Borromean windows of AAABC and its parts, in Morse wells

Particles move in the three-dimensional continuum at zero total momentum, with H = Σkᵢpᵢ² + gΣxᵢⱼ v(rᵢⱼ), p = −i∇ and v(r) = exp(−2r) − exp(−r). Here k = ħ²/2m is 1/4 for A, 1 for B and 1/2 for C, and x is 0 for AA, 1 for AB, 0.6 for AC and 1.2 for BC. Like particles are bosons. For AAB, AAC, ABC, AAAB, AAAC, AABC and AAABC, numbered as written, bound the critical g above which H has negative spectrum. Which can be bound while none of their parts is?

Bounds are rounded outwards (lower ones down, upper ones up), which can only narrow a proved window. The table's ratios come from the printed bounds, and are also rounded outwards.

Counting nodes at zero energy shows that p² + gv first binds at g₀ ∈ [1.8283, 1.8284]. So a pair binds at g₀(kᵢ + kⱼ)/x, which is in [2.285, 2.286] for AB, [2.285, 2.286] for AC and [2.285, 2.286] for BC.
If the kinetic energy T is at least Σaᵢⱼpᵢⱼ², with each pᵢⱼ conjugate to rᵢⱼ, then H ≥ 0 for g ≤ g₀ min(a/x). The naive shares (kᵢ + kⱼ)/(number of bodies − 1) drop each pair's overall motion, and Hall and Post's (kᵢ + kⱼ)(mᵢ + mⱼ)/Σm do not. Better still, take a simplex with squared edges Dᵢⱼ, put (Dⱼₗ − Dᵢₗ)/2Dᵢⱼ of each spectator's pₗ into pᵢⱼ, match T whenever pᵢ = −pⱼ and the rest vanish, and tune D until a is nearly proportional to x. Shares and their equations are exact rationals, used unrounded, and decimals of a/x are rounded down. In the other direction, a trial state has negative energy above g = ⟨T⟩/⟨−Σxv⟩.

AAB. For AB, the naive a/x = 5/8 gives 1.142, and Hall and Post's 25/36 gives 1.269. Edges D₁₂ = 300 and D₁₃ = 301 give p₁₂ = (p₁ − p₂)/2 and p₁₃ = (p₁ − p₃)/2 + (1/602)p₂. Matching needs
a₁₂ + 0.4967 a₁₃ ≈ 0.5
(1/4) a₁₂ + 1.2517 a₁₃ ≈ 1.25
so T ≈ 0.004415 p₁₂² + 0.9978 (p₁₃² + p₂₃²). Now a/x ≥ 0.9977, and nothing binds up to 1.824. A Gaussian with ⟨r²⟩ ≈ (19.4, 19.4) has ⟨T⟩ ≤ 0.2316 and ⟨Σxv⟩ ≤ −0.08534, so its energy is negative from g = 2.714.

AAC. For AC, the naive a/x = 5/8 gives 1.142, and Hall and Post's 3/4 gives 1.371. Edges D₁₂ = 21 and D₁₃ = 17 give p₁₂ = (p₁ − p₂)/2 and p₁₃ = (p₁ − p₃)/2 − (2/17)p₂. Matching needs
a₁₂ + 0.7630 a₁₃ ≈ 0.5
(1/4) a₁₂ + 1.1462 a₁₃ ≈ 0.75
so T ≈ 0.0009054 p₁₂² + 0.6541 (p₁₃² + p₂₃²). Now a/x ≥ 1.090, and nothing binds up to 1.992. A Gaussian with ⟨r²⟩ ≈ (24.0, 19.4) has ⟨T⟩ ≤ 0.1516 and ⟨Σxv⟩ ≤ −0.05120, so its energy is negative from g = 2.961.

ABC. For AB, AC and BC, the naive a/x = (5/8, 5/8, 5/8) gives 1.142, and Hall and Post's (25/28, 15/14, 15/28) gives only 0.979. Edges D₁₂ = 34, D₁₃ = 27 and D₂₃ = 38 give p₁₂ = (p₁ − p₂)/2 + (11/68)p₃, p₁₃ = (p₁ − p₃)/2 + (2/27)p₂ and p₂₃ = (p₂ − p₃)/2 − (7/76)p₁. Matching needs
a₁₂ + 0.1814 a₁₃ + 0.3506 a₂₃ ≈ 1.25
0.1144 a₁₂ + a₁₃ + 0.1664 a₂₃ ≈ 0.75
0.4379 a₁₂ + 0.3296 a₁₃ + a₂₃ ≈ 1.5
so T ≈ 0.8171 p₁₂² + 0.4936 p₁₃² + 0.9795 p₂₃². Now a/x ≥ (0.8170, 0.8225, 0.8162), and nothing binds up to 1.492. A Gaussian with ⟨r²⟩ ≈ (19.7, 16.2, 21.8) has ⟨T⟩ ≤ 0.2633 and ⟨Σxv⟩ ≤ −0.1182, so its energy is negative from g = 2.228.

AAAB. For AB, the naive a/x = 5/12 gives 0.761, and Hall and Post's 0.4807 gives 0.878. Edges D₁₂ = 31 and D₁₄ = 29 give p₁₂ = (p₁ − p₂)/2 and p₁₄ = (p₁ − p₄)/2 − (1/29)(p₂ + p₃). Matching needs
(3/2) a₁₂ + 0.5713 a₁₄ ≈ 0.5
(1/2) a₁₂ + 1.4334 a₁₄ ≈ 1.25
so T ≈ 0.001355 (p₁₂² + p₁₃² + p₂₃²) + 0.8716 (p₁₄² + p₂₄² + p₃₄²). Now a/x ≥ 0.8715, and nothing binds up to 1.593. A Gaussian with ⟨r²⟩ ≈ (20.8, 19.4) has ⟨T⟩ ≤ 0.3033 and ⟨Σxv⟩ ≤ −0.1280, so its energy is negative from g = 2.370.

AAAC. For AC, the naive a/x = 5/12 gives 0.761, and Hall and Post's 15/28 gives 0.979. Edges D₁₂ = 40 and D₁₄ = 31 give p₁₂ = (p₁ − p₂)/2 and p₁₄ = (p₁ − p₄)/2 − (9/62)(p₂ + p₃). Matching needs
(3/2) a₁₂ + 0.8325 a₁₄ ≈ 0.5
(1/2) a₁₂ + 1.2518 a₁₄ ≈ 0.75
so T ≈ 0.001068 (p₁₂² + p₁₃² + p₂₃²) + 0.5987 (p₁₄² + p₂₄² + p₃₄²). Now a/x ≥ 0.9978, and nothing binds up to 1.824. A Gaussian with ⟨r²⟩ ≈ (25.1, 19.4) has ⟨T⟩ ≤ 0.2083 and ⟨Σxv⟩ ≤ −0.07680, so its energy is negative from g = 2.713.

AABC. For AB, AC and BC, the naive a/x = (5/12, 5/12, 5/12) gives 0.761, and Hall and Post's (25/44, 15/22, 15/44) gives only 0.623. Edges D₁₂ = 67, D₁₃ = 75, D₁₄ = 63 and D₃₄ = 77 give p₁₂ = (p₁ − p₂)/2, p₁₃ = (p₁ − p₃)/2 + (4/75)p₂ + (7/75)p₄, p₁₄ = (p₁ − p₄)/2 − (2/63)p₂ + (1/63)p₃ and p₃₄ = (p₃ − p₄)/2 − (6/77)(p₁ + p₂). Matching needs
a₁₂ + 0.3990 a₁₃ + 0.5655 a₁₄ ≈ 0.5
(1/4) a₁₂ + 1.3062 a₁₃ + 0.2366 a₁₄ + 0.3340 a₃₄ ≈ 1.25
(1/4) a₁₂ + 0.1670 a₁₃ + 1.2193 a₁₄ + 0.1781 a₃₄ ≈ 0.75
0.7041 a₁₃ + 0.5322 a₁₄ + a₃₄ ≈ 1.5
so T ≈ 0.001473 p₁₂² + 0.6768 (p₁₃² + p₂₃²) + 0.4040 (p₁₄² + p₂₄²) + 0.8084 p₃₄². Now a/x ≥ (0.6767, 0.6733, 0.6737), and nothing binds up to 1.230. A Gaussian with ⟨r²⟩ ≈ (18.4, 20.3, 17.3, 20.8) has ⟨T⟩ ≤ 0.3429 and ⟨Σxv⟩ ≤ −0.1869, so its energy is negative from g = 1.835.

AAABC. For AB, AC and BC, the naive a/x = (5/16, 5/16, 5/16) gives 0.571, and Hall and Post's (5/12, 1/2, 1/4) gives only 0.457. Edges D₁₂ = 77, D₁₄ = 80, D₁₅ = 69 and D₄₅ = 77 give p₁₂ = (p₁ − p₂)/2, p₁₄ = (p₁ − p₄)/2 + (3/160)(p₂ + p₃) + (1/20)p₅, p₁₅ = (p₁ − p₅)/2 − (4/69)(p₂ + p₃) − (1/46)p₄ and p₄₅ = (p₄ − p₅)/2 − (1/14)(p₁ + p₂ + p₃). Matching needs
(3/2) a₁₂ + 0.4632 a₁₄ + 0.6227 a₁₅ ≈ 0.5
(1/2) a₁₂ + 1.5382 a₁₄ + 0.2748 a₁₅ + (16/49) a₄₅ ≈ 1.25
(1/2) a₁₂ + 0.2045 a₁₄ + 1.3908 a₁₅ + (9/49) a₄₅ ≈ 0.75
0.9075 a₁₄ + 0.6862 a₁₅ + a₄₅ ≈ 1.5
so T ≈ 0.0006740 (p₁₂² + p₁₃² + p₂₃²) + 0.5973 (p₁₄² + p₂₄² + p₃₄²) + 0.3571 (p₁₅² + p₂₅² + p₃₅²) + 0.7130 p₄₅². Now a/x ≥ (0.5972, 0.5951, 0.5941), and nothing binds up to 1.086. A Gaussian with ⟨r²⟩ ≈ (19.8, 20.5, 17.9, 19.7) has ⟨T⟩ ≤ 0.4135 and ⟨Σxv⟩ ≤ −0.2553, so its energy is negative from g = 1.620.

Sums of correlated Gaussians (their number and time in brackets) give upper bounds. The last column is the critical g relative to the g at which one of the cluster's pairs first binds, so it is at most 1.
cluster | critical g ≥ | ≤, small basis | ≤, large basis | ratio
AAB | 1.824 | 2.113 (8, 0.2 s) | 2.105 (32, 2.3 s) | [0.797, 0.922]
AAC | 1.992 | 2.228 (8, 0.2 s) | 2.214 (32, 1.8 s) | [0.871, 0.969]
ABC | 1.492 | 1.815 (8, 0.1 s) | 1.792 (32, 1.2 s) | [0.652, 0.785]
AAAB | 1.593 | 1.942 (6, 0.3 s) | 1.933 (28, 5.4 s) | [0.696, 0.846]
AAAC | 1.824 | 2.139 (6, 0.3 s) | 2.121 (28, 5.6 s) | [0.797, 0.929]
AABC | 1.230 | 1.564 (10, 0.4 s) | 1.555 (48, 7.9 s) | [0.538, 0.681]
AAABC | 1.086 | 1.421 (6, 0.5 s) | 1.406 (28, 11 s) | [0.475, 0.616]
AAB is bound with no bound part for 2.105 < g ≤ 2.285. AAC is bound with no bound part for 2.214 < g ≤ 2.285. ABC is bound with no bound part for 1.792 < g ≤ 2.285. AAAB has negative spectrum before any pair does, but AAB is only excluded up to 1.824, so which of them binds first is undecided. AAAC has negative spectrum before any pair does, but AAC is only excluded up to 1.992, so which of them binds first is undecided. AABC has negative spectrum before any pair does, but ABC is only excluded up to 1.492, so which of them binds first is undecided. AAABC has negative spectrum before any pair does, but AABC is only excluded up to 1.230, so which of them binds first is undecided.